Barta and Temple with polynomials for a Coulomb potential in a disc

(a) A particle in the unit disc, with ψ = 0 on the boundary, has H = −∇² + V with V = 1/r (ħ²/2m = 1). E₀ is its lowest energy with angular momentum ℓ = 1. Enclose E₀.
(b) As in (a), with V = 4/r.

Bounds are rounded outwards (lower ones down, upper ones up), and the second level without V is rounded down. Gaps and percentages come from the rounded numbers as printed.

(a) Writing ψ = re^(iθ)f(r) makes f a radial function in 4 dimensions, with ∇²f = f″ + 3f′/r and weight r³.

If f > 0 inside, Barta's inequality gives E₀ ≥ inf U, where U = Hf/f.

For f = (1 − r)(1 − r/2) = 1 − 3r/2 + r²/2, Hf = 11/(2r) − 11/2 + r/2, and
  r(2 − r)(1 − r)(U − 83/6) = 11 − 116r/3 + 85r²/2 − 83r³/6 = (r − 2/3)²(361/18 − 83r/6) + 4(r − 13/18)² ≥ 0
so E₀ ≥ 83/6 > 13.8333.

For f = (1 − r)(1 + 53r/40 − 11r²/8) = 1 + 13r/40 − 27r²/10 + 11r³/8, Hf = 1/(40r) + 877/40 − 933r/40 + 11r²/8, and
  r(40 + 53r − 55r²)(U − 242/15) = 1 + 698r/3 − 13651r²/15 + 2662r³/3 = (2662/3)r(r − 1241/2420)² + (1 − 4481r/6600) ≥ 0
so E₀ ≥ 242/15 > 16.1333.

Without V the second level of this sector is j² > 49, with j the second zero of the Bessel function of order 1. As
  r(V − 1) = 1 − r ≥ 0
H's second level is E₁ ≥ 49 + 1 = 50 = ρ. If E₁ ≥ ρ, then (H − E₀)(H − ρ) ≥ 0, so a state of mean energy η < ρ and variance σ² gives Temple's bounds η − σ²/(ρ − η) ≤ E₀ ≤ η.

For f = 1 + r/2 − 3r² + 3r³/2, (H − 17)f = −1/(2r) + 15/2 − 34r + 105r²/2 − 51r³/2. Averaging over the normalized measure, ⟨rⁿ⟩ = 4/(n + 4). Then
  ‖f‖² = ⟨1 + r − 23r²/4 + 21r⁴/2 − 9r⁵ + 9r⁶/4⟩ = 1 + 4/5 − 23/6 + 21/4 − 4 + 9/10 = 7/60
  (f, (H − 17)f) = ⟨−1/(2r) + 29/4 − 115r/4 + 49r²/4 + 114r³ − 885r⁴/4 + 621r⁵/4 − 153r⁶/4⟩ = −2/3 + 29/4 − 23 + 49/6 + 456/7 − 885/8 + 69 − 153/10 = −9/280
  ‖(H − 17)f‖² = ⟨1/(4r²) − 15/(2r) + 361/4 − 1125r/2 + 1969r² − 7905r³/2 + 17961r⁴/4 − 5355r⁵/2 + 2601r⁶/4⟩ = 1/2 − 10 + 361/4 − 450 + 3938/3 − 15810/7 + 17961/8 − 1190 + 2601/10 = 59/840
so η = 17 + (−9/280)/(7/60) = 1639/98 and σ² = (59/840)/(7/60) − (27/98)² = 5053/9604. Thus E₀ ≥ 1639/98 − (5053/9604)/(50 − 1639/98) = 54487/3261 > 16.7086.

So 16.7086 ≤ E₀ ≤ 16.7245, a gap of 0.11% of the kinetic energy (14.7). Numerically (uncertified) E₀ ≈ 16.71600. On the same scale the lower bounds 13.8333, 16.1333 and 16.7086 miss it by 20%, 4.0% and 0.050%, and the upper by 0.058%.

(b) For f = (1 − r)(1 + r) = 1 − r², Hf = 4/r + 8 − 4r, and
  r(1 − r)(1 + r)(U − 93/5) = 4 − 53r/5 − 4r² + 93r³/5 = (r − 1/2)²(83/8 + 93r/5) + (169/40)(r − 15/26)² ≥ 0
so E₀ ≥ 93/5 = 18.6.

For f = (1 − r)(1 + 7r/3 − 2r²) = 1 + 4r/3 − 13r²/3 + 2r³, Hf = 40 − 142r/3 + 8r², and
  (1 − r)(3 − 2r)(1 + 3r)(U − 43/2) = 111/2 − 228r + 607r²/2 − 129r³ = (r − 5/8)²(142 − 129r) + (1/4)(r − 7/32)² + 79/4096 ≥ 0
so E₀ ≥ 43/2 = 21.5.

As
  r(V − 4) = 4 − 4r = 4(1 − r) ≥ 0
H's second level is E₁ ≥ 49 + 4 = 53 = ρ.

For f = 1 − r, (H − 23)f = 7/r − 27 + 23r. Averaging over the normalized measure, ⟨rⁿ⟩ = 4/(n + 4). Then
  ‖f‖² = ⟨1 − 2r + r²⟩ = 1 − 8/5 + 2/3 = 1/15
  (f, (H − 23)f) = ⟨7/r − 34 + 50r − 23r²⟩ = 28/3 − 34 + 40 − 46/3 = 0
  ‖(H − 23)f‖² = ⟨49/r² − 378/r + 1051 − 1242r + 529r²⟩ = 98 − 504 + 1051 − 4968/5 + 1058/3 = 61/15
so η = 23 and σ² = (61/15)/(1/15) = 61. Thus E₀ ≥ 23 − 61/(53 − 23) = 629/30 > 20.96.

So 21.50 ≤ E₀ ≤ 23.00, a gap of 10% of the kinetic energy (14.9). Numerically (uncertified) E₀ ≈ 22.606. On the same scale the lower bounds 18.60, 21.50 and 20.96 miss it by 27%, 7.4% and 11%, and the upper by 2.6%.